When does the tail 1/r⁷ + 4/r¹⁴ outside a hard core first bind in four dimensions, ℓ = 0? Pointwise and averaged bounds

Take H = −∇² − g v(r) (ħ = 1, mass ½) in the continuum in four dimensions, with v(r) = 1/r⁷ + 4/r¹⁴ outside a hard core at r = 1, where the wavefunction vanishes. Bound states with ℓ = 0 appear at g = g₁, g₂, …. Write the radial function at zero energy as f/r², and bound g₁ by iterating from f₀ = 1. Compare the start 1 − 1/r², and the case of ℓ = 1.

Bounds are rounded outwards (lower ones down, upper ones up), and Temple's parameter ρ is rounded down. Errors and gaps come from the printed numbers.

Let h = Gf be the bounded solution of −h″ + h′/r = v f with h(1) = 0. G has a positive kernel and eigenvalues 1/gⱼ, so g₁ lies between the extremes of f/Gf for any positive f (Collatz–Wielandt). Put fₙ₊₁ = Gfₙ.

v f₀ = 1/r⁷ + 4/r¹⁴
f₁ = 11/210 − 1/(35r⁵) − 1/(42r¹²)
f₀/f₁ has its minimum 1/(11/210) = 210/11 ≈ 19.091 at r = ∞, and diverges at r = 1. Indeed f₀ − (210/11)f₁ = z⁵(6 + 5z⁷)/11 ≥ 0, with z = 1/r.
v f₁ = 11/(210r⁷) − 1/(35r¹²) + 22/(105r¹⁴) − 29/(210r¹⁹) − 2/(21r²⁶)
f₂ = 356557/185175900 − 11/(7350r⁵) + 1/(4200r¹⁰) − 11/(8820r¹²) + 29/(67830r¹⁷) + 1/(6552r²⁴)
f₁/f₂ has its minimum (11/210)/(356557/185175900) = 9699690/356557 ≈ 27.204 at r = ∞, and has its maximum, from the slopes, (3/7)/(1327/145236) = 62244/1327 ≈ 46.906 at r = 1. Then f₃ and f₄ are found in the same way, but not written out.

G is symmetric, so aᵢ₊ⱼ = ∫₁^∞ v fᵢ fⱼ dr/r depends only on i + j, and each aₖ/aₖ₊₁ is a Rayleigh quotient above g₁.
a₀ = 1/7 + 2/7 = 3/7 ≈ 0.4285714
a₁ = 11/1470 − 1/420 + 11/735 − 29/3990 − 1/273 = 1327/145236 ≈ 0.009136853, a₀/a₁ = 62244/1327 ≈ 46.90580
a₂ = 885869/3214653624 ≈ 0.0002755721, a₁/a₂ = 29371818/885869 ≈ 33.15594
a₃ ≈ 8.709800×10⁻⁶, a₂/a₃ ≈ 31.63932
a₄ ≈ 2.779309×10⁻⁷, a₃/a₄ ≈ 31.33801

Temple's inequality needs a number ρ ≤ g₂. Here Tr G = ∫₁^∞ r v (1 − 1/r²) dr/2 = 11/210 ≈ 0.052381, so g₁ ≤ a₁/a₂ ≤ 33.16 gives g₂ ≥ 1/(11/210 − 1/33.16) ≥ 44.9. With ρ = 44.9, g₁ ≥ (ρaₖ₊₁ − aₖ)/(ρaₖ₊₂ − aₖ₊₁) if the numerator is positive, and k = 2 gives about 0.000115498/(3.76930×10⁻⁶). The row for fₙ gives the extremes of fₙ₋₁/fₙ, and then Temple's lower and Rayleigh's upper bound from the unrounded moments up to a₂ₙ, each pair with its relative gap.

iterate | least ratio | greatest | gap/g₁ | Temple | Rayleigh | gap/g₁
f₁ | 19.0 | none | open | none | 33.2 | open
f₂ | 27.2 | 47.0 | 63% | 30.64 | 31.339 | 2.2%
f₃ | 30.0 | 33.2 | 10% | 31.214 | 31.2526 | 0.12%
f₄ | 30.92 | 31.64 | 2.3% | 31.2452 | 31.24753 | 0.0075%

A validated node count gives 31.247198 < g₁ < 31.247199, and g₂ ≈ 125.8. Measured from the middle of that interval, the last step divided the least ratio's error by 3.8 and Rayleigh's by 16. Knowing g₂ ≥ 125 would raise Temple's bound at f₂ to 31.237, and cut its error from 1.9% to 0.033%.

Starting instead from f₀ = 1 − 1/r²:
v f₀ = 1/r⁷ − 1/r⁹ + 4/r¹⁴ − 4/r¹⁶
f₁ = 47/2520 − 1/(35r⁵) + 1/(63r⁷) − 1/(42r¹²) + 1/(56r¹⁴)
f₀/f₁ has an interior minimum just above 28 at r ≈ 1.07, and has its maximum 1/(47/2520) = 2520/47 ≈ 53.617 at r = ∞.
v f₁ = 47/(2520r⁷) − 1/(35r¹²) + 19/(210r¹⁴) − 29/(210r¹⁹) + 41/(504r²¹) − 2/(21r²⁶) + 1/(14r²⁸)
f₂ = 308411/555527700 − 47/(88200r⁵) + 1/(4200r¹⁰) − 19/(35280r¹²) + 29/(67830r¹⁷) − 41/(201096r¹⁹) + 1/(6552r²⁴) − 1/(10192r²⁶)
f₁/f₂ has its minimum, from the slopes, (17/252)/(5855/2614248) = 176358/5855 ≈ 30.121 at r = 1, and has its maximum (47/2520)/(308411/555527700) = 20722065/616822 ≈ 33.595 at r = ∞.
a₀ = 1/7 − 2/9 + 1/11 + 2/7 − 1/2 + 2/9 = 3/154 ≈ 0.01948052
a₁ ≈ 0.0006128437, a₀/a₁ ≈ 31.78709
a₂ ≈ 0.00001953884, a₁/a₂ ≈ 31.36541
So a₁/a₂ gives g₁ ≤ 31.37, an error of 0.39% instead of 6.2%, and f₁/f₂ lies between 30.1 and 33.6, a gap of 11% instead of 63%.

For ℓ = 1, the radial function is f/r³, −h″ + 3h′/r = v f with h(1) = 0, and aᵢ₊ⱼ = ∫₁^∞ v fᵢ fⱼ dr/r³. From f₀ = 1:
v f₀ = 1/r⁷ + 4/r¹⁴
f₁ = 31/720 − 1/(45r⁵) − 1/(48r¹²)
f₀/f₁ has its minimum 1/(31/720) = 720/31 ≈ 23.226 at r = ∞, and diverges at r = 1. Indeed f₀ − (720/31)f₁ = z⁵(16 + 15z⁷)/31 ≥ 0, with z = 1/r.
v f₁ = 31/(720r⁷) − 1/(45r¹²) + 31/(180r¹⁴) − 79/(720r¹⁹) − 1/(12r²⁶)
f₂ = 77957/61689600 − 31/(32400r⁵) + 1/(6300r¹⁰) − 31/(34560r¹²) + 79/(257040r¹⁷) + 1/(8064r²⁴)
f₁/f₂ has its minimum (31/720)/(77957/61689600) = 2656080/77957 ≈ 34.071 at r = ∞, and has its maximum, from the slopes, (13/36)/(209/36288) = 13104/209 ≈ 62.699 at r = 1.
a₀ = 1/9 + 1/4 = 13/36 ≈ 0.3611111
a₁ = 31/6480 − 1/630 + 31/2880 − 79/15120 − 1/336 = 209/36288 ≈ 0.005759480, a₀/a₁ = 13104/209 ≈ 62.69856
a₂ = 857663/6453457920 ≈ 0.0001328998, a₁/a₂ = 37168560/857663 ≈ 43.33702
a₃ ≈ 3.235873×10⁻⁶, a₂/a₃ ≈ 41.07076
a₄ ≈ 7.972840×10⁻⁸, a₃/a₄ ≈ 40.58620
Tr G² = 8311/12337920 ≈ 0.00067361 and g₁ ≤ a₁/a₂ ≤ 43.34 allow ρ = 84.1. Temple's quotient at f₂ is about 0.000139237/(3.46929×10⁻⁶), so the moments give 40.13 ≤ g₁ ≤ 40.59, while f₁/f₂ lies between 34.0 and 62.7. These gaps are 1.1% and 71% of the node count's g₁ ≈ 40.42.